How much charge puts CH⁶⁺'s 1sσ level at −200/9?

An electron in ℝ³ has H = −½Δ − λ(6/r_A + 1/r_B) in atomic units, with A and B fixed 0.3 apart. 1sσ is the lowest level with axial angular momentum 0. We enclose the coupling λ at which its energy is −200/9.

Bounds are rounded outwards (lower ones down, upper ones up), and the denominator ⟨P·WP⟩ is rounded down. Gaps come from the printed bounds.

Put ξ = (r_A+r_B)/0.3, η = (r_B−r_A)/0.3 and ψ = e^(−ξ)P(ξ,η). Times 2r_Ar_B, the equation becomes LP = λWP, with W = 2.1ξ + 1.5η ≥ 0.6 and
LP = −(ξ²−1)(P_ξξ − 2P_ξ) − 2ξ(P_ξ − P) − (1−η²)(P_ηη − P) + 2ηP_η.
L is symmetric for the weight e^(−2ξ), under which ξ and η are independent, with ⟨ξ⟩ = 3/2, ⟨ξ²⟩ = 5/2, ⟨η²⟩ = 1/3, ⟨η⁴⟩ = 1/5, ⟨η⁶⟩ = 1/7, ⟨η⁸⟩ = 1/9 and ⟨η¹⁰⟩ = 1/11.

λ is the lowest eigenvalue of this problem, and Temple's bound needs a floor ρ under the second. The values of 1/λ are the eigenvalues of the attraction relative to −½Δ + 200/9. For one charge Z they are (3/20)Z times 1 (once), 1/2, 1/3, …, from hydrogen's levels at m = 0. By Weyl's inequality, the sum's second is at most A's second plus B's first. So 1/λ₂ ≤ (9/10)(1/2) + (3/20)(1), and ρ = 5/3 will do. Adding the two top ones already gives λ ≥ 20/21.

L acts as
L(1) = 1 + 2ξ − η²,
L(η) = 3η + 2ξη − η³,
L(η²) = −2 + 7η² + 2ξη² − η⁴,
L(η³) = −6η + 13η³ + 2ξη³ − η⁵,
so P = 10 + 8η + 4η² + η³ has LP = 2 + 20ξ + 18η + 16ξη + 18η² + 8ξη² + 5η³ + 2ξη³ − 4η⁴ − η⁵ and WP = 21ξ + 15η + 16.8ξη + 12η² + 8.4ξη² + 6η³ + 2.1ξη³ + 1.5η⁴.
Then ⟨P·LP⟩/⟨P·WP⟩ ≈ 609.4698/593.7242, the mean, is between 1.02651 and 1.02653, so λ ≤ 1.02653. The residual f = LP − 1.03WP is
2 − 1.63ξ + 2.55η − 1.304ξη + 5.64η² − 0.652ξη² − 1.18η³ − 0.163ξη³ − 5.545η⁴ − η⁵.
Averaged over η, f² is about 8.7143 − 11.645ξ + 4.1060ξ², and its exact coefficients give ⟨f²⟩ ≤ 1.52. The variance is at most ⟨f²/W⟩/⟨P·WP⟩, and W ≥ 0.6 puts that under 1.52/(0.6×593.7242) ≤ 0.00427. Temple's bound, mean − variance/(ρ − mean), is λ ≥ 1.02651 − 0.00427/(5/3 − 1.02653) ≥ 1.0198.

Goerisch's device recovers what W ≥ 0.6 wastes: for any polynomial w, ⟨f²/W⟩ ≤ 2⟨fw⟩ − ⟨Ww²⟩ + ⟨(f−Ww)²⟩/0.6. From 2.54 at w = 0, the best w of degrees (0,1) in ξ and η gives 2.10 (λ ≥ 1.02098), (1,2) gives 1.02 (λ ≥ 1.02382), (1,4) gives 0.585 (λ ≥ 1.02497), (2,6) gives 0.434 (λ ≥ 1.02536) and (4,8) gives 0.396 (λ ≥ 1.02546).

At w = 0, dropping any term but the 10 from 10 + 8η + 4η² + η³ leaves only λ ≤ 1.15 without 8η, [0.74, 1.05] without 4η² and [0.995, 1.028] without η³.

Lehmann's method maximizes Temple's bound over all P of given degrees in ξ and η, still with ρ = 5/3. The small w has the same degrees as P, and the large w, which the gap refers to, one more in ξ and two more in η. Each row raises whichever degree turns out to help more.
degrees | λ ≥ (small w) | λ ≥ (large w) | λ ≤ | gap/λ | time
(0,0) | 0.079 | 0.856 | 1.165 | 30% | 2 ms
(0,1) | 0.886 | 0.996 | 1.042 | 4.5% | 3 ms
(0,2) | 1.0097 | 1.0218 | 1.0272 | 0.53% | 5 ms
(0,3) | 1.0220 | 1.0253 | 1.0265 | 0.12% | 7 ms
(1,3) | 1.02534 | 1.02588 | 1.02616 | 0.027% | 20 ms
(1,4) | 1.025809 | 1.026041 | 1.026136 | 0.0093% | 20 ms
(2,4) | 1.026070 | 1.026108 | 1.026126 | 0.0018% | 50 ms
(3,4) | 1.0261062 | 1.0261185 | 1.0261250 | 0.00063% | 0.1 s
(3,5) | 1.0261169 | 1.0261221 | 1.0261248 | 0.00026% | 0.1 s

By scaling, charges 6 and 1 at the distance 0.3λ have the energy (−200/9)/λ². By the virial theorem, distance times energy falls as they part, so CH⁶⁺ at 0.3 has 1sσ above (−200/9)/1.026122 ≥ −21.66.